A donor in a prolate valley and a parabolic well

The masses along x, y and z are 1, 1 and 5. In effective atomic units H = ½p_x² + ½p_y² + 0.1p_z² + 0.025z² − 1/r. Enclose E, the lowest level with L_z = m = 1 and even parity under z → −z, in the 3D continuum.

Bounds are rounded outwards (lower ones down, upper ones up). Gaps and percentages come from the printed numbers.

Without the attraction the spectrum starts at E₀ = 0.05, the zero-point energy of the well.

Lowering every inverse mass to 0.2 and dropping the harmonic term leaves a Coulomb level with n = 2, so E ≥ −1/(2·0.2·2²) ≥ −0.6250. The kinetic energy contains 0.1(p_x² + p_y² + p_z²) and 0.4(p_x² + p_y²). Each can take part of the charge, as a Coulomb problem in 3 and 2 dimensions with n ≥ 2 and 3/2. Shares in the ratio 0.8 : 1.8 give E ≥ −1/5.2 ≥ −0.1924. From above, the trial function r e^(−λr) with nℓ = 2p has ⟨H⟩ = 0.42λ² − 0.5λ + 0.0375/λ², and λ = 0.78 gives E ≤ −0.0728.

To prove E ≥ ε, show that H − ε has no negative eigenvalue. For a share t of the kinetic energy, write H − ε = [t(p² + λ²)/2 − 1/r] + W. The bracket is diagonal in the Sturmians, which are Coulomb functions with the common exponent λ and ⟨1/r⟩ = 1. Its entries are tλn − 1, with n = radial nodes + ℓ + 1, so only the first few are negative. W is a sum of squares ‖Xψ‖². Projecting each Xψ on a few Sturmians can only lower it, and leaves a finite matrix (Bazley–Fox).

Take t = 0.2, λ = 1.35 and ε = −0.1823, so that W = 0.4(p_x² + p_y²) + 0.025z² + 0.00005. Drop the last term, which is positive. Let c₁ to c₈ be ψ's coefficients on (nℓ) = 2p, 3p, 4p, 4f, 5p, 5f, 6p, 6f. The bracket is nonnegative on all others, and on these it gives
  −0.46c₁² − 0.19c₂² + 0.08c₃² + 0.08c₄² + 0.35c₅² + 0.35c₆² + 0.62c₇² + 0.62c₈².
Projected on n ≤ 4, the term in p_x² + p_y² adds
  0.8400(c₁ + (3/7)c₂ − (2√10/35)c₃ + 0.3794c₄ − (3√5/70)c₅ + (6√30/245)c₆)²
  + 0.9257(c₂ + (√10/10)c₃ − (√15/210)c₄ − (√5/10)c₅ + (2√30/35)c₆)²
  + 0.6480(c₃ − (√6/42)c₄ + (√2/2)c₅ − (2√3/21)c₆)²
  + 0.3086(c₄ + (√2/4)c₆)²
  + 0.2700(c₅)²
  + 0.2700(c₆)².
The term in z² adds
  0.03048(c₁ − (3/2)c₂ + (3√10/10)c₃ + (8√15/15)c₄ − (√5/10)c₅ − (2√30/15)c₆)²
  + 0.05335(c₂ − (3√10/5)c₃ − 1.180c₄ + (3√5/5)c₅ + 2.295c₆ − (2√35/35)c₇ − (8√15/35)c₈)².
The sum has the diagonal 0.410, 1.01, 1.07, 0.716, 1.10, 1.08, 0.626, 0.662. Eliminating c₈ down to c₁ gives the pivots 0.662, 0.626, 1.06, 1.09, 0.691, 0.899, 0.680, 0.024. With no negative pivots, E ≥ −0.1823.

Now every square is projected on n ≤ N + 1 and ℓ ≤ max ℓ + 1. The upper bound is Rayleigh–Ritz's on n ≤ N, with its own λ, and both are checked in interval arithmetic.
N | max ℓ | functions | λ | t | lower | upper | gap/binding | seconds, given λ
2 | 1 | 1 | 1.4 | 0.19 | −0.191 | −0.072 | 0.63 | 0.03
3 | 2 | 2 | 1 | 0.19 | −0.175 | −0.076 | 0.53 | 0.03
4 | 3 | 4 | 1.3 | 0.18 | −0.150 | −0.122 | 0.15 | 0.03
6 | 5 | 9 | 1.3 | 0.17 | −0.1404 | −0.1330 | 0.039 | 0.03
8 | 7 | 16 | 1.5 | 0.13 | −0.13817 | −0.1362 | 0.011 | 0.03
11 | 10 | 30 | 1.5 | 0.13 | −0.13760 | −0.13708 | 0.0028 | 0.04
15 | 14 | 56 | 2 | 0.083 | −0.137443 | −0.137394 | 2.6e-4 | 0.04
21 | 18 | 108 | 2 | 0.083 | −0.1374274 | −0.1374230 | 2.3e-5 | 0.05
29 | 22 | 198 | 2.5 | 0.055 | −0.13742641 | −0.13742594 | 2.5e-6 | 0.1
41 | 28 | 378 | 3 | 0.039 | −0.137426313 | −0.137426293 | 1.1e-7 | 0.2
The binding energy obeys 0.187426293 ≤ E₀ − E ≤ 0.187426313, and relative gaps use its lower end. The earlier lower bounds fall short of the best upper one by 260% (heaviest mass), 29% (split charge) and 24% (the worked projection).

At N = 21 and ε = −0.1374274, W = 0.4585(p_x² + p_y²) + 0.0585|p_z − ½iz|² + 0.010375z² + 0.0006774. Without the term in p_x² + p_y², the bound is −1.3; without |p_z − ½iz|², the bound is −0.1412; without z², the bound is −0.1457.

Keeping only the lowest angular momenta, at N = 21 and the same λ, with t searched afresh:
max ℓ | its weight in ψ at N = 41 (uncertified) | lower | upper
1 | 0.8068 | −0.167 | −0.077
3 | 0.1524 | −0.1444 | −0.122
5 | 0.0317 | −0.1392 | −0.1333
7 | 0.0070 | −0.13788 | −0.1362
9 | 0.0016 | −0.13755 | −0.13708

The best Ritz function's moments (uncertified), with the first trial's in brackets, are ⟨1/r⟩ ≈ 0.348 (0.390), ⟨x² + y²⟩ ≈ 15.2 (9.86), ⟨z²⟩ ≈ 0.734 (2.47), ⟨p_x² + p_y²⟩ ≈ 0.315 (0.487) and ⟨p_z²⟩ ≈ 0.351 (0.122).

Other levels, bounded the same way:
sector | level | lower | upper | level − E ≥ | ≤
m = 0, even in z | 1 | −0.78703 | −0.78700 | −0.64961 | −0.64957
m = 2, even in z | 1 | −0.02704 | −0.02701 | 0.11038 | 0.11042

Varying the coefficient of z²:
coefficient of z² | E₀ | binding at least | at most
0.004 | 0.02 | 0.17613 | 0.17614
0.016 | 0.04 | 0.18448 | 0.18449
0.025 | 0.05 | 0.18742 | 0.18743
0.064 | 0.08 | 0.19365 | 0.19366